The scattering length of the potential r e^(−r) + 4e^(−2r) in the s wave, bounded by its Born series

In the continuum in three dimensions, H = −∇² + g v(r) (ħ = 1, mass ½), with v(r) = r e^(−r) + 4e^(−2r). At zero energy and ℓ = 0 the radial function R approaches 1 − a/r. How tightly do N Born terms confine a at g = 1.5 and g = −0.39, and what changes with v multiplied by e^(−r)?

Bounds are rounded outwards (lower ones down, upper ones up), as is the limit on the eigenvalues x, but coefficients in formulas go to the nearest. Percentages, except shares of μ, come from the printed numbers.

Expand r R = Σ(−g)ⁿfₙ from the free solution f₀ = r. Later orders are bounded and solve −fₙ₊₁″ = v fₙ with fₙ₊₁(0) = 0. Then a = m₀g − m₁g² + m₂g³ − …, with mₙ = fₙ₊₁(∞).

v f₀ = r²e^(−r) + 4r e^(−2r)
f₁ = 7 − (6 + 4r + r²)e^(−r) − (1 + r)e^(−2r)
m₀ = 7
v f₁ = 7r e^(−r) + (28 − 6r − 4r² − r³)e^(−2r) − (24 + 17r + 5r²)e^(−3r) − (4 + 4r)e^(−4r)
f₂ = 2717/216 − (14 + 7r)e^(−r) − (13/4 − 37r/8 − 7r²/4 − r³/4)e^(−2r) + (116/27 + 71r/27 + 5r²/9)e^(−3r) + (3/8 + r/4)e^(−4r)
m₁ = 2717/216 ≈ 12.57870
m₂ = 15022903/607500, m₃ ≈ 49.31619, m₄ ≈ 98.62085, m₅ ≈ 197.3300, m₆ ≈ 394.8836

These are moments of a positive measure μ on the eigenvalues x of the Birman–Schwinger kernel K = √v (−∇²)⁻¹ √v, and a = ∫ g dμ/(1 + gx). Here Tr K = 3 and Tr K² = 457/108 ≈ 4.2315, which exceeds each x², so 0 < x < 1/0.48. For g > −0.48, Jensen's inequality for dμ shows that 7g/(1 + 2717g/1512) is below a for repulsion and above it for attraction. For x dμ it gives a ≤ 7g − (2717g²/216)/(1 + 1.96595g). For (1 − 0.48x)dμ, whose mean is (m₁ − 0.48m₂)/(m₀ − 0.48m₁) ≈ 0.736582, it gives a ≥ 1.48849g/(1 + 0.736582g) + 5.51151g/(1 + 25g/12). With m₀m₂ − m₁² ≈ 14.880, m₀m₃ − m₁m₂ ≈ 34.154 and m₁m₃ − m₂² ≈ 8.8074, the two-point Gauss rule sharpens the first formula to (7g + 3.48870g²)/(1 + 2.29534g + 0.591911g²). Decimals are shown rounded, while these formulas, the Born sums and the bounds use unrounded ones. The tables use such rules for N moments, fixing nodes at the ends of the range as needed (Radau, Lobatto), and gaps are relative to a as found by direct integration.

At g = 1.5 the series diverges, its radius being below m₀/m₁ ≈ 0.5565:
N | Born sum | lower | upper | gap
1 | 10.50 | 2.54 | 10.50 | 250%
2 | −17.80 | 2.84 | 3.64 | 25%
3 | 65.66 | 3.06 | 3.34 | 8.8%
4 | −184.0 | 3.177 | 3.266 | 2.8%
5 | 564.9 | 3.1809 | 3.1903 | 0.29%
6 | −1683 | 3.18833 | 3.1897 | 0.043%
7 | 5064 | 3.188363 | 3.1884459 | 0.0026%
Direct integration (uncertified) gives 3.1884370, so the upper bound has 87% of the slack at N = 4.

At g = −0.39 the sector has no bound state, since 0.39 < 0.48:
N | Born sum | lower | upper | gap
1 | −2.730 | −14.6 | −2.7 | 105%
2 | −4.643 | −13.0 | −9.1 | 35%
3 | −6.110 | −12.28 | −10.93 | 12%
4 | −7.251 | −11.82 | −11.287 | 4.7%
5 | −8.141 | −11.360 | −11.30276 | 0.51%
6 | −8.835 | −11.3069 | −11.303572 | 0.029%
7 | −9.377 | −11.303660 | −11.30358889 | 0.00063%
Direct integration (uncertified) gives −11.30358935, so the four-term sum misses by 36% and the Gauss rule by 0.15%.

With v multiplied by e^(−r):
v f₀ = r²e^(−2r) + 4r e^(−3r)
f₁ = 145/216 − (3/8 + r/2 + r²/4)e^(−2r) − (8/27 + 4r/9)e^(−3r)
m₀ = 145/216 ≈ 0.6712963
v f₁ = 145r e^(−2r)/216 + 145e^(−3r)/54 − (3r/8 + r²/2 + r³/4)e^(−4r) − (3/2 + 62r/27 + 13r²/9)e^(−5r) − (32/27 + 16r/9)e^(−6r)
f₂ = 21531043/77760000 − (145/864 + 145r/864)e^(−2r) − 145e^(−3r)/486 + (15/512 + 37r/512 + 7r²/128 + r³/64)e^(−4r) + (3733/33750 + 466r/3375 + 13r²/225)e^(−5r) + (4/81 + 4r/81)e^(−6r)
m₁ = 21531043/77760000 ≈ 0.2768910
m₂ ≈ 0.1268458, m₃ ≈ 0.05905318
Now Tr K = 25/36 ≈ 0.69444 and Tr K² = 595957/2592000 ≈ 0.22992, so 0 < x < 1/2. For g > −2, 0.194185g/(1 + 0.197417g) + 0.477111g/(1 + g/2) ≤ a ≤ 145g/216 − 0.276891g²/(1 + 0.458107g). At g = 1.5 that is 0.6336 ≤ a ≤ 0.6377, around the integrated 0.636204, a gap of 0.64% instead of 8.8%. The Gauss rule (145g/216 + 0.0807936g²)/(1 + 0.532827g + 0.0308196g²) gives a ≥ 0.636166. Numerically, the largest x is 1/2.140 instead of 1/0.4997, and its share of μ 86% instead of 88%.